Onsager's bound for 85 ions in a round harmonic trap

85 classical point ions move in three dimensions: 30 of kind A (charge q = 1, stiffness s = 1), 30 of kind B (charge q = 2, stiffness s = 2) and 25 of kind C (charge q = 1, stiffness s = 3). A pair at distance r has the energy qq′/r, and the trap gives each particle qsρ²/2, where ρ is its distance from the centre. Enclose the lowest energy E₀.

Bounds are rounded outwards (lower ones down, upper ones up). Percentage gaps come from the printed bounds, and shares of the gap are rounded so that they add up.

Onsager's idea is to smear each charge over a ball of radius a. By Newton's theorem that can only lower the repulsions, and it adds the self-energy 3q²/(5a). The result is a charged fluid, whose energy is convex in its density, so it can't lie below the fluid's equilibrium.

The fluid. A layer that encloses the charge y balances at ρ³ = y/s, and adds (3/2)(sy²)^(1/3) per unit charge, whose integral is 0.9(sy⁵)^(1/3). Stiffer kinds lie inside, with empty gaps between them.
kind | y | ρ | energy
C | 0 to 25 | 0 to 2.027 | 277.45
B | 25 to 85 | 2.321 to 3.49 | 1620.93
A | 85 to 115 | 4.397 to 4.863 | 968.68
The total is 2867.06.

Smearing also raises a particle's trap energy by (3/10)qsa². The two costs are least at a³ = q/s, when the ball has the fluid's density, and then total 0.9q²/a. The table uses the unrounded a.
kind | a | cost each | cost in all
A | 1 | 0.9 | 27.00
B | 1 | 3.6 | 108.00
C | 0.6934 | 1.29802 | 32.45
Subtracting 167.45 gives E₀ ≥ 2699.6.

The best of 300 numerical descents gives 2699.6 ≤ E₀ ≤ 2712.7. Its particles lie at these ρ:
kind | fluid | crystal | 2a | median distance to the nearest particle of any kind
A | 4.40–4.86 | 30 at 4.56–4.59 | 2.00 | 2.18
B | 2.32–3.49 | 30 at 2.89–2.93 | 2.00 | 1.62
C | 0.00–2.03 | 2 at 0.46, 23 at 1.48–1.62 | 1.39 | 1.08

Overlapping balls account for 1.1% of the gap (uncertified, from unrounded values): 57 BB pairs within 2.00, the closest at 1.80 (0.1%); 50 BC pairs within 1.69, the closest at 1.52 (under 0.1%) and 72 CC pairs within 1.39, the closest at 0.93 (1.0%). The rest is the smeared crystal's energy above the fluid's. Relative to the correlation energy, 154.4, by which the crystal undercuts the 2867.06 of the fluid, the gap is 8.5%. Other shapes, each at its best size, do no better:
smearing | lower bound | gap
hollow spheres | 2691.2 | 14%
Gaussian clouds | 2693.9 | 12%
balls of one radius, 0.92 | 2695.8 | 11%

By the virial theorem the trap holds a third of E₀, so in any ground state its energy is between 899.8 and 904.3.